Is there a gap in a qubit chain with the move 101 ↔ 110?

Each site of an infinite chain has the states |0⟩, |1⟩, and H = Σhᵢ, where hᵢ acts on 3 consecutive sites as 2P₁ + P₂, with orthogonal projectors on
P₁: |101⟩ − 2|110⟩
P₂: |001⟩
Bound Δ, the infimum of the positive spectrum over all finite defects and domain walls between zero-energy states.

All bounds are rounded outwards (lower ones down, upper ones up). The percentage width comes from the printed bounds, as does the percentage after “at least”, which is rounded down.

The moves conserve the count N(1). Up to period 3, the repeating patterns on which no term acts are 0 and 1.

Upper bounds. H maps a finite defect in such patterns only to other shapes and positions of it, and any positive level among these is at least Δ (z is the Bloch phase per step, tried at ±1). A search of hundreds of defects for low levels gave these examples:
- …000 10011 000… and …000 100101 000… form a closed class, which stays in place. On it 5H = [[18,−4], [−4,12]]. Here the lowest level is 2.
- …000 111… cannot move. On it H = 1.
- …111 0 111… only hops, in steps of 1. On it 5H = 10 − 4z − 4z⁻¹. At z = 1 this is 2/5.

On 4 sites, h₁+h₂ splits the strings on which it acts into connected classes:
0001 (and 3 more with this spectrum): 1
0101 0110 (and 1 more with this spectrum): [[2,−4], [−4,8]]/5, eigenvalues 0, 2
1011 1101 1110: [[2,−4,0], [−4,10,−4], [0,−4,8]]/5, eigenvalues 0, 6/5, 14/5

On 5 sites, h₁+h₂+h₃ has these classes:
00001 (and 8 more with this spectrum): 1
00101 00110: [[7,−4], [−4,13]]/5, eigenvalues 1, 3
01010 01100 (and 1 more with this spectrum): [[2,−4], [−4,8]]/5, eigenvalues 0, 2
01011 01101 01110: [[2,−4,0], [−4,10,−4], [0,−4,8]]/5, eigenvalues 0, 6/5, 14/5
10101 10110 11001 11010 11100: [[4,−4,−4,0,0], [−4,10,0,−4,0], [−4,0,13,0,0], [0,−4,0,10,−4], [0,0,0,−4,8]]/5, characteristic polynomial 625x⁵ − 5625x⁴ + 18100x³ − 24500x² + 12144x − 1024, eigenvalues 0.105, 0.872, 1.95, 2.84, …
10111 11011 11101 11110: [[2,−4,0,0], [−4,10,−4,0], [0,−4,10,−4], [0,0,−4,8]]/5, characteristic polynomial x(x − 2)(25x² − 100x + 68), eigenvalues 0, (10 − 4√2)/5, 2, (10 + 4√2)/5

Lower bounds. Let εₘ be the least nonzero level of m consecutive terms with open ends. Terms more than 2 apart commute, so their products are ≥ 0, and ‖h‖ ≤ 2. Squaring the block and adding its translates, as Knabe did, then gives Δ ≥ (mεₘ − 2² × 2)/(m − 2), which no length below makes positive. More flexibly, a semidefinite program makes Σᵢⱼhᵢhⱼ/(m − |i − j|) − γΣhᵢ/m + Y⊗1 − 1⊗Y ≥ 0 on the block, where Y acts on the excited states of m − 1 terms, within each class of strings that they connect. Over all translates Y cancels and only distant products are missing, so H² ≥ γH and Δ ≥ γ.
m | largest matrix | εₘ ≥ | in the class of | unknowns in Y | γ | seconds
3 | 5 | 0.1048 | 10101 | 9 | fails (≈ −0.56) | 0.02
4 | 9 | 0.1048 | 010101 | 38 | fails (≈ −0.36) | 0.03
5 | 14 | 0.1048 | 0101010 | 127 | 0.399999 | 0.2
6 | 28 | 0.1043 | 10101111 | – | not run | 0.03
7 | 48 | 0.1042 | 101011111 | – | not run | 0.05
8 | 90 | 0.1041 | 1010111111 | – | not run | 0.09
9 | 165 | 0.1041 | 10101111111 | – | not run | 0.3

What mattered at m = 5. Each version of that inequality is limited by a worst block state (uncertified), whose products at distance 0, 1, … add up to about the best γ, in units of its energy. With Y = 0 it has 20, 20, 30, 30, ≈0% of its energy on successive terms (averaged over degenerate states), whereas Y forces equal shares.
version | % of its energy in the leading parts of h | products by distance | γ
Y = 0 | P₂: 56, P₁: 44 | 1.443, −0.010, −2.188, ≈0, ≈0 | none
no products beyond distance 2 | P₂: 51, P₁: 49 | 1.487, −0.106, −1.120 | 0.260
full | P₁: 100 | 2.000, −1.600, ≈0, ≈0, ≈0 | 0.399999

So 0.399999 ≤ Δ ≤ 2/5, a width of under 0.001% of the upper bound. The level ε₉ ≤ 0.1042, with 30, 2, 62, 5, 1, <1, ≈0, ≈0, ≈0% of its energy on successive terms, lies at least 73% below Δ: the ends put it inside the bulk gap.